Ground-state bootstrap of a chain of double wells

On the whole of ℝ⁴, with ħ = 1, H = ½(p_x² + p_y² + p_z² + p_w²) + V and
  V = −0.5(x² + y² + z² + w²) + 0.5(x⁴ + y⁴ + z⁴ + w⁴) + 3(x²y² + y²z² + z²w²).
Bound the ground energy E₀ on both sides.

Bounds, including derived ones, are rounded outwards (lower ones down, upper ones up). Widths, growth factors and percentages come from the printed numbers, and keep two significant digits.

Expanded, V = 0.5x⁴ + 3x²y² + 0.5y⁴ + 3y²z² + 0.5z⁴ + 3z²w² + 0.5w⁴ − 0.5x² − 0.5y² − 0.5z² − 0.5w². The ground state is invariant under w → −w, z → −z, y → −y, x → −x and (x, y, z, w) → (w, z, y, x). The partial derivatives of V are
  V_x = 2x³ + 6xy² − x
  V_y = 6x²y + 2y³ + 6yz² − y
  V_z = 6y²z + 2z³ + 6zw² − z
  V_w = 6z²w + 2w³ − w
Stationarity, ⟨[H, O]⟩ = 0, gives
  O = xp_x: ⟨p_x²⟩ = 2⟨x⁴⟩ + 6⟨x²y²⟩ − ⟨x²⟩
  O = yp_y: ⟨p_y²⟩ = 6⟨x²y²⟩ + 2⟨y⁴⟩ + 6⟨y²z²⟩ − ⟨y²⟩
So E₀ = ⟨ε⟩, with ε = 1.5x⁴ + 9x²y² + 1.5y⁴ + 9y²z² + 1.5z⁴ + 9z²w² + 1.5w⁴ − x² − y² − z² − w².

Every state has ⟨O†O⟩ ≥ 0, and the ground state also has ⟨O†[H, O]⟩ ≥ 0, as O cannot lower its energy. For O = ∂_x + W, with a polynomial W, these are ⟨P⟩ ≥ 0 and ⟨N⟩ ≥ 0, where
  P = xV_x + W² − W_x, N = ½V_xx − 2WV_x + 0.5|∇W|², and likewise in the other variables.

From below:
  O = ∂_x + x: P₁ = 2x⁴ + 6x²y² − 1
  O = ∂_y + y: P₂ = 6x²y² + 2y⁴ + 6y²z² − 1
  O = ∂_z + z: P₃ = 6y²z² + 2z⁴ + 6z²w² − 1
  O = ∂_w + w: P₄ = 6z²w² + 2w⁴ − 1
  ε − 0.5P₁ − 0.5P₂ − 0.5P₃ − 0.5P₄ = 0.5x⁴ + 3x²y² + 0.5y⁴ + 3y²z² + 0.5z⁴ + 3z²w² + 0.5w⁴ − x² − y² − z² − w² + 2
This equals 0.95 + 2.02x²y² + 2.98y²z² + 2.02z²w² + vᵀGv, where the positive pivots of G's Gaussian elimination show that it is a sum of squares:
  v = (w², z², y², x², 1), G = [0.5, 0.49, 0, 0, −0.5; 0.49, 0.5, 0.01, 0, −0.5; 0, 0.01, 0.5, 0.49, −0.5; 0, 0, 0.49, 0.5, −0.5; −0.5, −0.5, −0.5, −0.5, 1.05], pivots ≈ 0.50, 0.020, 0.49, 0.015, 0.043
Hence E₀ ≥ 0.95.

From above:
  O = ∂_x + 2.9x: N₅ = −11.6x⁴ − 34.8x²y² + 8.8x² + 3y² + 3.705
  O = ∂_y + 3.6y: N₆ = −43.2x²y² − 14.4y⁴ − 43.2y²z² + 3x² + 10.2y² + 3z² + 5.98
  O = ∂_z + 3.6z: N₇ = −43.2y²z² − 14.4z⁴ − 43.2z²w² + 3y² + 10.2z² + 3w² + 5.98
  O = ∂_w + 2.9w: N₈ = −34.8z²w² − 11.6w⁴ + 3z² + 8.8w² + 3.705
  −ε − 0.15N₅ − 0.13N₆ − 0.13N₇ − 0.15N₈ = 0.24x⁴ + 1.836x²y² + 0.372y⁴ + 2.232y²z² + 0.372z⁴ + 1.836z²w² + 0.24w⁴ − 0.71x² − 1.166y² − 1.166z² − 0.71w² − 2.6663
This equals −4.2 + 1.4x²y² + 1.9y²z² + 1.4z²w² + vᵀGv:
  v = (w², z², y², x², 1), G = [0.24, 0.218, 0, 0, −0.355; 0.218, 0.372, 0.166, 0, −0.583; 0, 0.166, 0.372, 0.218, −0.583; 0, 0, 0.218, 0.24, −0.355; −0.355, −0.583, −0.583, −0.355, 1.5337], pivots ≈ 0.24, 0.17, 0.21, 0.018, 0.084
Hence E₀ ≤ 4.2.

Give weight 1 to x, y, z and w and weight 2 to each momentum. Both conditions, for all O up to a total weight, and stationarity, for products of two such O, form a semidefinite program in the moments. Its least and greatest ⟨H⟩ bound E₀, and its duals are checked exactly. The width between the bounds is relative to the zero-point energy, E₀ − min V ≈ 2.54.

constraints | free moments | lower | upper | width | seconds
⟨V⟩ with position moments only | 8 | −0.2501 | none | — | 0.05
weight 2, without ⟨O†[H, O]⟩ ≥ 0 | 8 | 0.99 | none | — | 0.1
weight 2 (19 operators) | 8 | 0.99 | 4.11 | 1.2 | 0.1
weight 3 (55 operators) | 22 | 2.278 | 2.46 | 0.072 | 0.4
weight 4 (140 operators) | 51 | 2.29348 | 2.2975 | 0.0016 | 1
weight 5 (316 operators) | 109 | 2.2937176 | 2.293745 | 1.1×10⁻⁵ | 6
weight 6 (660 operators) | 216 | 2.29372148 | 2.29372169 | 8.3×10⁻⁸ | 59

Trial states give E₀ ≤ 2.354 (Hartree product) and E₀ ≤ 2.29372173 (15 oscillator states a variable). The bootstrap's upper bound passes the first at weight 4.

With constraints left out at weight 4, each bound's distance from the opposite end of the best interval, [2.29372148, 2.29372169], grows by the factor in brackets:

restriction | lower | upper
no O above weight 2 mixes three variables | 2.29340 (×1.3) | 2.3031 (×2.5)
⟨O†O⟩ only without momenta | 1.54 (×3100) | 2.74 (×120)
⟨O†[H, O]⟩ ≥ 0 only to weight 3, stationarity kept | 2.278 (×65) | 2.46 (×44)
⟨O†O⟩ only to weight 3 | 2.279 (×61) | 2.367 (×19)
no O of weight 4 acts on y or z | 2.283 (×44) | 2.44 (×39)

The same constraints bound other means. The further columns are uncertified.

mean of | certified at weight 4 | a loose optimum at weight 2, without ⟨O†[H, O]⟩ ≥ 0 | Hartree product state
x² | [0.3393, 0.3418] | 0.50 | 0.33
y² | [0.2655, 0.2673] | 0.50 | 0.25
x²y² | [0.07549, 0.07639] | 0 within 10⁻⁴ | 0.083
y²w² | [0.0915, 0.0938] | 0.50 | 0.083
x⁴ | [0.3207, 0.3239] | 0.50 | 0.30
p_x² | [0.7589, 0.7609] | 0.50 | 0.77

The covariance of x² and y² is in [−0.0159, −0.0136], so they are anticorrelated. A Gaussian with variances 0.32, 0.25, 0.25 and 0.32 gives E₀ ≤ 2.3735, above the best upper bound by 3.1% of the zero-point energy. The harmonic approximation min V + ½Σω, with min V ≈ −0.25 and ω ≈ 1.41, 1.41, 1.41, 1.41, gives 2.57, which is provably too high.